A sum of squares for the cluster model in a field on a graph of eight sites and twelve bonds

Each site has a spin ½ with Pauli matrices X, Y, Z, and a string is a product of these. Enclose the lowest eigenvalue E₀ of
  (a) H = −2X₁Z₂Z₃Z₄ − 3Z₁X₂Z₃Z₄Z₅ − 3Z₁Z₂X₃Z₄Z₅ − 3Z₁Z₂Z₃X₄Z₅ − 4Z₂Z₃Z₄X₅Z₆Z₇Z₈ − 4Z₅X₆ − 4Z₅X₇ − 4Z₅X₈ − 3X₁ − X₂ − X₃ − X₄ − 3X₅ − 3X₆ − 3X₇ − 3X₈
  (b) H = −4X₁Z₂Z₃Z₄ − 3Z₁X₂Z₃Z₄Z₅ − 3Z₁Z₂X₃Z₄Z₅ − 3Z₁Z₂Z₃X₄Z₅ − 4Z₂Z₃Z₄X₅Z₆Z₇Z₈ − 3Z₅X₆ − 3Z₅X₇ − 3Z₅X₈ − 2X₁ − X₂ − X₃ − X₄ − 2X₅ − X₆ − X₇ − X₈

Bounds are rounded outwards (lower ones down, upper ones up). Unless stated otherwise, percentages come from the rounded numbers as printed.

(a) Giving each term its own lowest eigenvalue, E₀ ≥ −45. The aim is to write the energy as a constant plus squares A†A, whose means cannot be negative. H is unchanged by the site permutations (2 3 4), (2 3), (6 7) and (6 8). Average the ground state over the group that these generate, and write ≃ between operators that then have equal means. Then H ≃ −2X₁Z₂Z₃Z₄ − 9Z₁Z₂Z₃X₄Z₅ − 4Z₂Z₃Z₄X₅Z₆Z₇Z₈ − 12Z₅X₆ − 3X₁ − 3X₂ − 3X₅ − 9X₆. In A†A, two strings with real coefficients leave a cross term only if they commute, and a relative factor i reverses that. Take
  A₁ = 9 − 5Z₁Z₂X₃Z₄Z₅ − 5Z₁Z₂Z₃X₄Z₅ − X₂ − 2X₃ + 6iY₁Z₂X₃Z₄Z₅ − 3iY₁X₂Z₃Z₄Z₅
    A₁†A₁ = 181 − 90Z₁Z₂X₃Z₄Z₅ − 90Z₁Z₂Z₃X₄Z₅ − 18X₂ − 36X₃ + 50Y₃Y₄ + 20Z₁Z₂Z₄Z₅ − 60X₁ + 30X₁Y₂Y₃ − 60X₁Y₃Y₄ + 30X₁Y₂Y₄ + 4X₂X₃ − 12Y₁Y₂X₃Z₄Z₅ + 12Y₁X₂Y₃Z₄Z₅ − 36Y₂Y₃ ≃ 181 − 180Z₁Z₂Z₃X₄Z₅ − 54X₂ + 14Y₂Y₃ + 20Z₁Z₂Z₃Z₅ − 60X₁ + 4X₂X₃
  A₂ = 6 − 6X₁Z₂Z₃Z₄ − X₂ + iZ₁Y₂Z₃X₄Z₅ − iZ₁Y₂X₃Z₄Z₅ − 3Z₁Z₂Z₃Z₅
    A₂†A₂ = 84 − 72X₁Z₂Z₃Z₄ − 12X₂ − 36Z₁Z₂Z₃Z₅ − 12Y₁X₂Y₄Z₅ + 12Y₁X₂Y₃Z₅ + 2Z₁Z₂Z₃X₄Z₅ − 2Z₁Z₂X₃Z₄Z₅ − 2Y₃Y₄ − 6X₂X₄ ≃ 84 − 72X₁Z₂Z₃Z₄ − 12X₂ − 36Z₁Z₂Z₃Z₅ − 2Y₂Y₃ − 6X₂X₃
  A₃ = 4 − 4Z₅X₈ − X₅
    A₃² = 33 − 32Z₅X₈ − 8X₅ ≃ 33 − 32Z₅X₆ − 8X₅
  A₄ = 10 − 4Z₂Z₃Z₄X₅Z₆Z₇Z₈ − 9X₆
    A₄² = 197 − 80Z₂Z₃Z₄X₅Z₆Z₇Z₈ − 180X₆
Let W = 2A₁†A₁ + A₂†A₂ + 15A₃² + 2A₄², and compare it with the energy term by term:
operator | coefficient in W | in 40H
X₁Z₂Z₃Z₄ | −72 | −80
Z₁Z₂Z₃X₄Z₅ | 2·(−180) = −360 | −360
Z₂Z₃Z₄X₅Z₆Z₇Z₈ | 2·(−80) = −160 | −160
Z₅X₆ | 15·(−32) = −480 | −480
X₁ | 2·(−60) = −120 | −120
X₂ | 2·(−54) − 12 = −120 | −120
X₅ | 15·(−8) = −120 | −120
X₆ | 2·(−180) = −360 | −360
Y₂Y₃ | 2·14 − 2 = 26 | 0
Z₁Z₂Z₃Z₅ | 2·20 − 36 = 4 | 0
X₂X₃ | 2·4 − 6 = 2 | 0
1 | 2·181 + 84 + 15·33 + 2·197 = 1335 | 0
So 40H ≃ W − 1335 − 8X₁Z₂Z₃Z₄ − 26Y₂Y₃ − 4Z₁Z₂Z₃Z₅ − 2X₂X₃. As ⟨W⟩ ≥ 0 and no string's mean exceeds 1 in size, E₀ ≥ (−1335 − 8 − 26 − 4 − 2)/40 = −275/8 = −34.375.

For an upper bound, start from the state with Z₁Z₂Z₃X₄ = Z₁Z₂X₃Z₄ = Z₁X₂Z₃Z₄ = X₁Z₂Z₃Z₄ = Z₅ = X₆ = X₇ = X₈ = 1. With c = cos θ and s = sin θ, U = exp(iθG/2) has U†PU = cP + i·sPG if P anticommutes with G. Apply U in turn for
  G = Z₂Z₃Z₄X₅Z₆Y₇Z₈, c₁ = 12/13, s₁ = 5/13
  G = Y₁Z₂Z₃X₄Z₅, c₂ = 24/25, s₂ = −7/25
Only products of the fixed strings have nonzero means in the starting state, so ⟨X₁Z₂Z₃Z₄⟩ = ⟨Z₅X₆⟩ = ⟨Z₅X₇⟩ = ⟨Z₅X₈⟩ = 1, ⟨Z₁X₂Z₃Z₄Z₅⟩ = ⟨Z₁Z₂X₃Z₄Z₅⟩ = ⟨Z₁Z₂Z₃X₄Z₅⟩ = c₂ = 24/25, ⟨Z₂Z₃Z₄X₅Z₆Z₇Z₈⟩ = s₁ = 5/13, ⟨X₁⟩ = −s₂ = 7/25, ⟨X₂⟩ = ⟨X₃⟩ = ⟨X₄⟩ = ⟨X₅⟩ = 0, ⟨X₆⟩ = ⟨X₇⟩ = ⟨X₈⟩ = c₁ = 12/13. This gives ⟨H⟩ = −2 − 3·(24/25) − 3·(24/25) − 3·(24/25) − 4·(5/13) − 4 − 4 − 4 − 3·(7/25) − 3·(12/13) − 3·(12/13) − 3·(12/13) ≤ −33.3261.

Hence −34.375 ≤ E₀ ≤ −33.3261, a gap of 3.1% of the trial energy's depth below the spectrum's mean (at 0). Numerically (uncertified) E₀ ≈ −33.7610, so the lower bound has 59% of the slack. Of the unrounded lower bound's slack in the ground state, in shares rounded to add up, the squares in turn hold 35%, 27%, 11%, 1%, and the leftover terms 26%.

(b) Term by term, E₀ ≥ −36. Average as before. Then H ≃ −4X₁Z₂Z₃Z₄ − 9Z₁Z₂Z₃X₄Z₅ − 4Z₂Z₃Z₄X₅Z₆Z₇Z₈ − 9Z₅X₆ − 2X₁ − 3X₂ − 2X₅ − 3X₆. Take
  A₁ = 5 − 4Z₂Z₃Z₄X₅Z₆Z₇Z₈ − 3X₇
    A₁² = 50 − 40Z₂Z₃Z₄X₅Z₆Z₇Z₈ − 30X₇ ≃ 50 − 40Z₂Z₃Z₄X₅Z₆Z₇Z₈ − 30X₆
  A₂ = X₁ − 4X₃ − 4iX₁Z₂Y₃Z₄
    A₂†A₂ = 33 − 8X₁X₃ − 32X₁Z₂Z₃Z₄ ≃ 33 − 8X₁X₂ − 32X₁Z₂Z₃Z₄
  A₃ = 10 − 4Z₁Z₂X₃Z₄Z₅ − 5Z₁Z₂Z₃X₄Z₅ − 2X₁ − 2X₂
    A₃² = 149 − 80Z₁Z₂X₃Z₄Z₅ − 100Z₁Z₂Z₃X₄Z₅ − 40X₁ − 40X₂ + 40Y₃Y₄ + 8X₁X₂ ≃ 149 − 180Z₁Z₂Z₃X₄Z₅ − 40X₁ − 40X₂ + 40Y₂Y₃ + 8X₁X₂
  A₄ = 10 − 9Z₅X₇ − 2X₅
    A₄² = 185 − 180Z₅X₇ − 40X₅ ≃ 185 − 180Z₅X₆ − 40X₅
  A₅ = 4 − 2X₁Z₂Z₃Z₄ − X₃ − 2Y₂Y₃
    A₅² = 25 − 16X₁Z₂Z₃Z₄ − 8X₃ − 16Y₂Y₃ − 8X₁X₂X₃Z₄ ≃ 25 − 16X₁Z₂Z₃Z₄ − 8X₂ − 16Y₂Y₃ − 8X₁Z₂X₃X₄
Let W = 4A₁² + 2A₂†A₂ + 2A₃² + 2A₄² + 5A₅²:
operator | in W | in 40H
X₁Z₂Z₃Z₄ | 2·(−32) + 5·(−16) = −144 | −160
Z₁Z₂Z₃X₄Z₅ | 2·(−180) = −360 | −360
Z₂Z₃Z₄X₅Z₆Z₇Z₈ | 4·(−40) = −160 | −160
Z₅X₆ | 2·(−180) = −360 | −360
X₁ | 2·(−40) = −80 | −80
X₂ | 2·(−40) + 5·(−8) = −120 | −120
X₅ | 2·(−40) = −80 | −80
X₆ | 4·(−30) = −120 | −120
X₁X₂ | 2·(−8) + 2·8 = 0 | 0
Y₂Y₃ | 2·40 + 5·(−16) = 0 | 0
X₁Z₂X₃X₄ | 5·(−8) = −40 | 0
1 | 4·50 + 2·33 + 2·149 + 2·185 + 5·25 = 1059 | 0
So 40H ≃ W − 1059 − 16X₁Z₂Z₃Z₄ + 40X₁Z₂X₃X₄. Thus E₀ ≥ (−1059 − 16 − 40)/40 = −223/8 = −27.875.

For an upper bound, start from the state with X₁Z₂Z₃Z₄ = Z₁Z₂Z₃X₄Z₅ = Z₁Z₂X₃Z₄Z₅ = Z₁X₂Z₃Z₄Z₅ = Z₅X₆ = Z₅X₇ = Z₅X₈ = Z₂Z₃Z₄X₅Z₆Z₇Z₈ = 1. Apply U for
  G = Z₂Z₃Z₄X₅Z₆Z₇Y₈, c₁ = 4/5, s₁ = −3/5
Then ⟨X₁Z₂Z₃Z₄⟩ = ⟨Z₁X₂Z₃Z₄Z₅⟩ = ⟨Z₁Z₂X₃Z₄Z₅⟩ = ⟨Z₁Z₂Z₃X₄Z₅⟩ = ⟨Z₅X₆⟩ = ⟨Z₅X₇⟩ = ⟨Z₅X₈⟩ = 1, ⟨Z₂Z₃Z₄X₅Z₆Z₇Z₈⟩ = c₁ = 4/5, ⟨X₁⟩ = ⟨X₂⟩ = ⟨X₃⟩ = ⟨X₄⟩ = ⟨X₅⟩ = 0, ⟨X₆⟩ = ⟨X₇⟩ = ⟨X₈⟩ = −s₁ = 3/5. This gives ⟨H⟩ = −4 − 3 − 3 − 3 − 4·(4/5) − 3 − 3 − 3 − 3/5 − 3/5 − 3/5 = −27.

Hence −27.875 ≤ E₀ ≤ −27, a gap of 3.2% of the trial energy's depth below the spectrum's mean (at 0). Numerically E₀ ≈ −27.4579, so the upper bound has 52% of the slack. The squares hold 5%, 13%, 42%, 20%, 18%, and the leftover terms 2%.